Barta's bound for the XXZ model on an 18-site fragment of the kagome lattice

For 18 spins 1/2, H = Σ (−SᵢˣSⱼˣ − SᵢʸSⱼʸ − 0.5 SᵢᶻSⱼᶻ) over 26 bonds: 1–2, 1–4, 2–4, 3–5, 4–6, 4–7, 5–6, 5–9, 6–7, 6–9, 7–8, 7–10, 8–10, 9–11, 9–12, 10–13, 10–14, 11–12, 11–15, 12–13, 12–16, 13–14, 13–16, 16–17, 16–18, 17–18. Bound the lowest energy E with total Sᶻ = 0, and the step from E to the lowest energy with Sᶻ = 1.

Bounds are rounded outwards (lower ones down, upper ones up) unless marked “about”, and the stars' minima are rounded down. Errors and the step's range come from the printed bounds.

Every exchange element is −1/2, though the graph has odd loops, so E ≥ min Hψ/ψ for any ψ > 0 on the 48,620 configurations with 9 spins down. If a counts antiparallel bonds, ψ = 1 has Hψ/ψ = −3.25 − 0.25a. As a is at most 18 and averages 26×2×9×9/(18×17) = 234/17, −7.75 ≤ E ≤ −6.691.

Take ψ = tᵃ with t = 1.06. Exchanging an antiparallel bond's spins adds −½t^(the change in a) to the diagonal energy. The worst configuration at each a:
a | configurations | down spins of the worst | Hψ/ψ
18 | 2378 | {1,3,4,7,9,10,11,13,17} | 1.25 − ½(12 + 2t⁻¹ + 4t⁻²) ≥ −7.474
17 | 3812 | {1,3,6,7,10,11,13,15,17} | 1 − ½(2t + 11 + t⁻¹ + 3t⁻²) ≥ −7.367
16 | 5950 | {1,3,4,7,10,11,12,13,17} | 0.75 − ½(4t² + t + 10 + t⁻²) ≥ −7.473
15 | 7712 | {1,3,4,5,8,12,13,15,16} | 0.5 − ½(5t² + 3t + 6 + t⁻²) ≥ −7.344
14 | 7624 | {1,3,4,6,7,12,13,15,16} | 0.25 − ½(9t² + 2t + 3) ≥ −7.367
13 | 7168 | {1,2,5,8,9,10,12,13,16} | −½(t³ + 8t² + 2t + 2) ≥ −7.150
12 | 5488 | {1,2,3,5,8,9,12,13,16} | −0.25 − ½(2t³ + 8t² + t + 1) ≥ −6.966
11 | 3892 | {1,4,5,6,9,12,13,14,16} | −0.5 − ½(2t⁴ + 2t³ + 5t² + 2) ≥ −6.763
10 | 2346 | {1,2,3,9…14} | −0.75 − ½(4t⁴ + 4t² + t + 1) ≥ −6.553
9 | 1216 | {1,2,8…14} | −1 − ½(4t⁴ + t³ + 4t²) ≥ −6.368
8 | 698 | {1,2,9…15} | −1.25 − ½(4t⁴ + t³ + 3t²) ≥ −6.056
7 | 200 | {3,5,8…14} | −1.5 − ½(4t⁴ + t³ + 2t²) ≥ −5.745
6 | 104 | {3,5…11,15} | −1.75 − ½(4t⁴ + t³ + t²) ≥ −5.433
5 | 24 | {1…6,9,11,12} | −2 − ½(4t⁴ + t²) ≥ −5.087
4 | 8 | {1,2,4,6,7,8,10,13,14} | −2.25 − ½(3t⁴ + t³) ≥ −4.740
So E ≥ −7.474. Raising t worsens the row a = 16, and lowering it a = 18. Numerically, those values of a hold 22% and 16% of the true state's weight.

For comparison, a star of d bonds with Sᶻ = m has its lowest level at −Δ/4 − ½√((d+1)²/4 + (Δ² − 1)m²) if |m| ≤ (d − 1)/2, where Δ = −0.5 is the zz coupling. Its polarized states, at Δd/4, lie higher. H is half the sum of the stars of 1, 2, 3 and 4 bonds around every site, with the minima 0.125 − 2/4, 0.125 − ½√(1.5² − 0.75×0.5²), 0.125 − 4/4 and 0.125 − ½√(2.5² − 0.75×0.5²), so E ≥ ½(−2×0.375 − 6×0.594 − 2×0.875 − 8×1.107) = −7.46.

The eigenvector certifies −6.94636 ≤ E ≤ −6.94635. Barta's and Rayleigh's bounds, each optimized, with parameters counted after symmetry and errors relative to that upper end:
  tᵃ (1 parameter, 0.2 s): −7.473 (7.6%) and −6.863 (1.2%)
  a factor per bond (12 parameters, 0.4 s): −7.278 (4.8%) and −6.910 (0.52%)
  + pairs at distance 2 (30 parameters, 1 s): −7.086 (2.0%) and −6.9397 (0.096%)
  + all pairs (56 parameters, 5 s): −6.986 (0.57%) and −6.94611 (0.0035%)
Rayleigh's best t is about 1.133, and at its unrounded value Barta's bound is about −8.2.

With 8 spins down, such functions give [−6.95, −6.90345]. So by them alone the step lies between −6.95 + 6.94611 = −0.00389 and −6.90345 + 6.986 = 0.08255, which doesn't even show its sign. That sector's eigenvector certifies [−6.90374, −6.90373], and the two eigenvectors narrow the difference to [0.04261, 0.04263].